The ground-state spin of Fe₈ as a sulfide-bridged singly bridged double cubane

Sites 1, 3, 7, 8 are Fe³⁺ (s = 5/2); sites 2, 4, 5, 6 are Fe²⁺ (s = 2). H = Σ J Sᵢ·Sⱼ over 13 bonds (model values, cm⁻¹):
J = 250 on 1–3, 7–8
J = 150 on 1–2, 1–4, 2–3, 3–4, 5–7, 5–8, 6–7, 6–8
J = 100 on 4–5
J = 50 on 2–4, 5–6
Without diagonalizing, which total spin from 0 to 18 has the least energy E(S)? M is the total Sᶻ.

Bounds are rounded outwards (lower ones down, upper ones up) unless marked “about”. Differences and the percentage come from the printed bounds.

Lieb–Mattis fails on the loop 1–2–3–1, with its 3 antiferromagnetic bonds. A best collinear state turns 2, 3, 5, 7 down and frustrates 1–4, 2–3, 5–7, 6–8, for an energy −9925 + 2×3000 = −3925 and |M| = 0.

S(A) sums the spins on the sites A, and a ⊗ b → c gives the sizes of two spins and of their sum. In a coupled state Sᵢ acts as gᵢS(A) (projection theorem), with g = 1 at first. Joining A to B adds the energy K times the product S(A)·S(B), where K = Σ J gᵢgⱼ over the bonds between them:
  Align S(2,4) to 4: g = 1/2, inner bonds 50×4 = 200.
  Align S(5,6) to 4: g = 1/2, inner bonds 50×4 = 200.
  S₁ with S₃, 5/2 ⊗ 5/2 → 2: product (6 − 8.75 − 8.75)/2 = −5.75, K = 250, energy −1437.5; g scales by 1/2 and 1/2.
  S₇ with S₈, 5/2 ⊗ 5/2 → 2: product (6 − 8.75 − 8.75)/2 = −5.75, K = 250, energy −1437.5; g scales by 1/2 and 1/2.
  S(1,3) with S(2,4), 2 ⊗ 4 → 2: product (6 − 6 − 20)/2 = −10, K = 4×150×(1/2)×(1/2) = 150, energy −1500; g scales by (6 − 10)/6 = −2/3 and 5/3.
  S(1,2,3,4) with S(5,6), 2 ⊗ 4 → 2: product (6 − 6 − 20)/2 = −10, K = 100×(1/2)×(5/6) = 125/3, energy −1250/3; g scales by (6 − 10)/6 = −2/3 and 5/3.
  S(1…6) with S(7,8), 2 ⊗ 2 → 0: product (0 − 6 − 6)/2 = −6, K = 4×150×(1/2)×(5/6) = 250, energy −1500.
So min E ≤ 2×200 − 2×1437.5 − 2×1500 − 1250/3 = −17675/3, with S = 0. A matrix-product state certifies E(0) ≤ −5943.3. Any sector with a lower bound above that is out.

Split H − 450M into solvable pieces, whose minima add up to a lower bound. M′ is a piece's own M:
  100 S₄·S₅ − 200M′ is least at 2 ⊗ 2 → 1: 100×(−5) − 200×1 = −700
  50 S(1,2,3)² − 200M′ is least at spin 1: 50×2 − 200×1 = −100; likewise S(6,7,8)²
  50 S(1,3,4)² − 100M′ is least at spin 0: 50×0 − 100×0 = 0; likewise S(5,7,8)²
  25 S(1,2,3,4)² − 150M′ is least at spin 2: 25×6 − 150×2 = −150; likewise S(5,6,7,8)²
Bonds in several pieces get their full J: 100 + 50 = 150 on 1–2, 1–4; 2×100 + 50 = 250 on 1–3 (and bonds equivalent by symmetry). The pieces' fields total 200 + 150 + 100 = 450 on 1, 3, 4, 5, 7, 8; 200 + 150 = 350 on 2, 6. The field missing on single spins costs at most 2×100×2 = 400. Subtract the squares' s(s+1) terms, 6175. The sum is −700 − 2×100 − 2×150 − 400 − 6175 = −7775, so at M = S, E(S) ≥ −7775 + 450S. That reaches −5943.3 at S ≈ 4.07, and excludes S ≥ 5.

A moment bound minimizes ⟨H⟩ requiring only ⟨O†O⟩ ≥ 0 for spin polynomials O of a given degree (at degree 3, scalars and vectors on connected sites), and that S² acts as S(S+1) in the moments used. Optimality adds two facts about a sector's lowest state: ⟨[H, Sᵢ·Sⱼ×Sₖ]⟩ = 0, and ⟨[O, [H, O]]⟩ ≥ 0 for O = Σ c Sᵢ·Sⱼ. Certified bounds on E(S) (costs are for S = 0), with a dash where one wasn't run:
S | multiplets | degree 1 (10 moments, <0.1 s) ≥ | degree 2 (109, <0.1 s) ≥ | + optimality (109, 0.1 s) ≥ | + degree 3 (377, 0.7 s) ≥ | trial ≤
0 | 1650 | −6535.1 | −5985.1 | −5983.5 | −5976.6 | −5943.3
1 | 4735 | −6489.5 | −5956.6 | −5953.4 | −5941.8 | −5921.3
2 | 7221 | −6393.4 | −5882.4 | – | – | –
3 | 8844 | −6236.7 | −5745.7 | – | – | –
4 | 9500 | −6006.9 | −5525.9 | – | – | –
The spins not listed are already excluded.

Degree 1 removes none; degree 2 removes S = 2, 3 and 4; optimality removes none; degree 3 removes S = 1. E(0) is enclosed to 33.3 cm⁻¹ (0.56% of 5943.3). So the ground state has S = 0, as the collinear state suggests. The lowest level of another spin lies between −5941.8 + 5943.3 = 1.5 and −5921.3 + 5976.6 = 55.3 cm⁻¹ higher. In H − hM, no higher spin crosses before h = 1.5 cm⁻¹, about 1.6 T at g = 2 (0.9337 cm⁻¹ per tesla).

Uncertified, symmetrized ⟨Sᵢ·Sⱼ⟩ at S = 0 in the last relaxation (trial state in brackets), for one bond of each symmetry class: −3.09 (−2.63) on 1–2, −4.80 (−5.75) on 1–3, −2.71 (−2.28) on 1–4, 3.81 (3.74) on 2–4, −4.78 (−4.98) on 4–5.